Pairing of 6 active protons in orbits of a spherical Nilsson potential: quasi-spin bounds

Above a frozen core, the model keeps six levels (0f5/2, 1p3/2, 1p1/2, 0g9/2, 0g7/2, 1d5/2) at ε = 0, 0.4, 1.9, 3.3, 7.6, 8.2 MeV, with room for Ω = 3, 2, 1, 5, 4, 3 time-reversed pairs. All 6 protons are paired (seniority 0). With p_j pairs in level j, and S₊ = Σ S_j₊ creating a pair in any state,
H = 0.8 p₂ + 3.8 p₃ + 6.6 p₄ + 15.2 p₅ + 16.4 p₆ − G S₊S₋, G = 1 MeV.
Bound the lowest energy E in this sector.

Bounds are rounded outwards (lower ones down, upper ones up), and the terms that go into them to the safe side. Gaps come from the printed numbers, unless stated otherwise.

The levels are quasi-spins 3/2, 1, 1/2, 5/2, 2, 3/2, with S_j₊S_j₋ = p_j(Ω_j − p_j + 1). The Fermi sea p = (3, 0, 0, 0, 0, 0) gives E ≤ 0 − 1·(3·1) = −3. The total quasi-spin is ≤ 9, so its Casimir gives S₊S₋ ≤ 3·16 = 48 and E ≥ 0 − 1·48 = −48. The state φ that attains 48 fills each level to 1/6, and has energy (1/6)·148.4 − 48 ≤ −23.26.

Schur complement. The state φ draws 3 of 18 places without replacement, so its energy variance is (3·15/17)·[1964.56/18 − (148.4/18)²] ≤ 108.984. Orthogonal to φ the quasi-spin is ≤ 8, so S₊S₋ ≤ 2·15 and H ≥ 0 − 1·30 = −30. With φ's energy rounded down, the lower root of (−23.267 − E)(−30 − E) = 108.984 gives E ≥ −37.61.

Cooper pairs as bosons. Since p_j ≥ S_j₊S_j₋/Ω_j, Cauchy–Schwarz shows that each pair has at least the energy z, for any z < 0 with G Σ Ω_j/(2ε_j − z) ≤ 1. At z = −11.854 that sum is 1·(3/11.854 + 2/12.654 + 1/15.654 + 5/18.454 + 4/27.054 + 3/28.254) < 1, so E ≥ 3·(−11.854) ≥ −35.57.

Two-level pieces. Write H as a sum of five pieces, each with one step of the spectrum and a share of G, so that E is at least the sum of their minima. With q pairs above level k, a piece is tridiagonal in q, for two quasi-spins that Perron–Frobenius makes maximal.
k | piece | quasi-spins | q | lowest ≥
1 | 0.8 q − 0.06 S₊S₋ | 3/2, 15/2 | 0 to 3 | −1.187
2 | 3 q − 0.24 S₊S₋ | 5/2, 13/2 | 0 to 3 | −6.345
3 | 2.8 q − 0.22 S₊S₋ | 3, 6 | 0 to 3 | −6.266
4 | 8.6 q − 0.46 S₊S₋ | 11/2, 7/2 | 0 to 3 | −16.339
5 | 1.2 q − 0.02 S₊S₋ | 15/2, 3/2 | 0 to 3 | −0.814
Piece 1 has diagonal (−0.18, −0.34, −0.26, 0.06) and off-diagonal −0.06·(√45, √112, √117). Shifted by 1.187, its pivots are 1.01, 0.686, 0.339, 0.0058 > 0.
Piece 2 has diagonal (−2.16, −2.04, −0.96, 1.08) and off-diagonal −0.24·(√117, √192, √165). Shifted by 6.345, its pivots are 4.19, 2.69, 1.28, 0.0053 > 0.
Piece 3 has diagonal (−2.64, −2.04, −0.56, 1.8) and off-diagonal −0.22·(12, √220, √180). Shifted by 6.266, its pivots are 3.63, 2.30, 1.08, 0.031 > 0.
Summing all five, E ≥ −30.96.

Barta. No off-diagonal element of H is positive, so E is at least the least local energy Hψ/ψ of any ψ > 0. With the amplitude Π x_j^p_j on each placement of the 3 pairs, Hψ/ψ = Σ 2ε_j p_j − G[3 + (Σ p_j/x_j)(Σ (Ω_j − p_j) x_j)]. For x = 1, 0.9364, 0.7547, 0.6423, 0.4381, 0.4195, the five lowest of the 49 fillings p and the highest are
(1, 2, 0, 0, 0, 0): 1.6 − 1·(3 + 3.136·8.9771) ≥ −29.56
(3, 0, 0, 0, 0, 0): 0 − 1·(3 + 3·8.8499) ≥ −29.55
(0, 0, 1, 2, 0, 0): 17 − 1·(3 + 4.439·9.8106) ≥ −29.55
(0, 0, 0, 3, 0, 0): 19.8 − 1·(3 + 4.6708·9.923) ≥ −29.55
(2, 1, 0, 0, 0, 0): 0.8 − 1·(3 + 3.068·8.9135) ≥ −29.55
(1, 0, 0, 0, 0, 2): 32.8 − 1·(3 + 5.7676·10.0109) ≥ −27.94
So E ≥ −29.56.

The projected BCS state (S₁₊ + 0.94 S₂₊ + 0.77 S₃₊ + 0.65 S₄₊ + 0.43 S₅₊ + 0.41 S₆₊)³|0⟩/3! has a squared norm of about 85.8, the t³ coefficient of (1 + t)³ (1 + 0.8836 t)² (1 + 0.5929 t) (1 + 0.4225 t)⁵ (1 + 0.1849 t)⁴ (1 + 0.1681 t)³. It has ⟨p⟩ ≈ 0.953, 0.578, 0.208, 0.775, 0.288, 0.197 and, from unrounded values, Σ 2ε_j⟨p_j⟩ ≤ 13.98076 and ⟨S₊S₋⟩ ≥ 42.92553, so E ≤ 13.98076 − 1·42.92553 ≤ −28.9447. Barta's least and greatest local energies Hψ/ψ for a converged ψ > 0 (49 components, 20 ms) give −28.9480 ≤ E ≤ −28.9479, with ⟨p⟩ ≈ 0.956, 0.582, 0.207, 0.770, 0.288, 0.197. That upper bound is a gain of 25.9479 MeV on the sea, of which this projected state misses 0.012%.

The column G = 1 gives the gap from each lower bound above to −28.9479, as a share of that gain. The other two use their own gains, and retuned, unrounded bounds.
method | G = 0.25 | G = 1 | G = 4 | time
Casimir | 498% | 73% | 15% | <1 ms
Schur | 493% | 33% | 0.45% | <1 ms
bosons | 107% | 26% | 12% | 0.2 s
two-level pieces | 77% | 7.8% | 0.39% | 0.1 s
Barta | 25% | 2.4% | 0.12% | 30 ms